Driven two-mode Jaynes–Cummings model with a Stark term: bounds on ⟨σz⟩

A doublet (σz = ±1, σ₊ = σ₋† = |↑⟩⟨↓|) couples to untruncated oscillators a and b. In units of a's quantum,
H = a†a + b†b + 1.5σz − 0.5σz a†a + 0.4(abσ₊ + a†b†σ₋) + 1.5(σ₊ + σ₋).
Enclose ⟨σz⟩ in the lowest of the states that H connects to |0,0,↓⟩ (no quanta in a, none in b).

Bounds are rounded outwards (lower ones down, upper ones up), and pivots are rounded down. Widths come from the printed numbers.

abσ₊ annihilates |0,0,↓⟩, and σ₊ and a†b†σ₋ alternately generate |0,0,↓⟩, |0,0,↑⟩, |1,1,↓⟩, |1,1,↑⟩, |2,2,↓⟩, …. In this chain d(n) = ⟨n|H|n⟩ and β(n) = ⟨n−1|H|n⟩², counting sites from 0.
|j,j,↓⟩: d(2j) = j + j − 1.5 + 0.5j = 2.5j − 1.5, β(2j) = 0.16j².
|j,j,↑⟩: d(2j+1) = j + j + 1.5 − 0.5j = 1.5j + 1.5, β(2j+1) = 2.25.
Thus d = −1.5, 1.5, 1, 3, 3.5, 4.5, 6, 6, … and β = 0, 2.25, 0.16, 2.25, 0.64, 2.25, 1.44, 2.25, ….

The lowest state is a trial state for H + εσz, whose lowest level therefore obeys E(ε) ≤ E(0) + ε⟨σz⟩. So E(0) is needed from above, and E(±ε) from below. The state ψ = (50, −21, 3, −1) has Σψ² = 2951 and Σdψ² = −3750 + 661.5 + 9 + 3 = −3076.5, and the links subtract 2(1050√2.25 + 63√0.16 + 3√2.25) ≥ 3209.4, so ⟨H⟩ ≤ (−3076.5 − 3209.4)/2951 ≤ −2.13. Its own value of σz, (−2500 + 441 − 9 + 1)/2951 ≈ −0.700, is no bound.

For ε = 0.05, d(2j) = 2.5j − 1.55 and d(2j+1) = 1.5j + 1.55. For any weight q > 0, a link can lower the energy by at most qψ(n)² + (β/q)ψ(n−1)², by a completed square. So H ≥ diag R, with R(n) = d(n) − q(n) − β(n+1)/q(n+1) and q(0) = 0. The weights q(2j) = 2j and q(2j+1) = 4 give
R(2j) = 2.5j − 1.55 − 2j − 0.5625 = 0.5j − 2.1125,
R(2j+1) = 1.5j + 1.55 − 4 − 0.08(j+1) = 1.42j − 2.53.
Beyond site 3, R(n) ≥ R(4) = −1.1125 ≥ x = −2.1656, so there the pivots of H − x, eliminated inwards by p(n) = d(n) − x − β(n+1)/p(n+1), are at least q(n). From q(4) = 4, rounding down:
p(3): 5.2156 − 0.64/4 → 5.0556
p(2): 3.1156 − 2.25/5.0556 → 2.6705
p(1): 3.7156 − 0.16/2.6705 → 3.6556
p(0): 0.6156 − 2.25/3.6556 → 0.0001
All are positive, so E(0.05) ≥ −2.1656.

For ε = −0.05, d(2j) = 2.5j − 1.45 and d(2j+1) = 1.5j + 1.45. The same q gives R(2j) = 0.5j − 2.0125 and R(2j+1) = 1.42j − 2.63. Beyond site 3, R(n) ≥ R(4) = −1.0125 ≥ x = −2.0956, and from q(4) = 4:
p(3): 5.0456 − 0.64/4 → 4.8856
p(2): 3.1456 − 2.25/4.8856 → 2.685
p(1): 3.5456 − 0.16/2.685 → 3.486
p(0): 0.6456 − 2.25/3.486 → 0.0001
So E(−0.05) ≥ −2.0956.

Hence ⟨σz⟩ ≥ (−2.1656 + 2.13)/0.05 = −0.712 and ⟨σz⟩ ≤ (−2.13 + 2.0956)/0.05 = −0.688. With more digits in the energies:
last site kept | ε | lower | upper | width/range of σz
1 | ±0.1 | −0.83 | −0.56 | 0.14
1 | ±0.01 | −1.89 | 0.50 | 1.2
1 | ±0.001 | −12.7 | 11.3 | 12
3 | ±0.1 | −0.713 | −0.687 | 0.013
3 | ±0.01 | −0.707 | −0.694 | 0.0065
3 | ±0.001 | −0.748 | −0.653 | 0.048
7 | ±0.1 | −0.713 | −0.687 | 0.013
7 | ±0.01 | −0.7017 | −0.6992 | 0.0013
7 | ±0.001 | −0.70059 | −0.70033 | 1.3e-4

The curvature −E″(0) ≈ 0.24 adds about 0.24|ε| to the width at small ε, while errors in the energies are divided by |ε|. From the row with last site 7 and ε = ±0.001, −0.70059 ≤ ⟨σz⟩ ≤ −0.70033.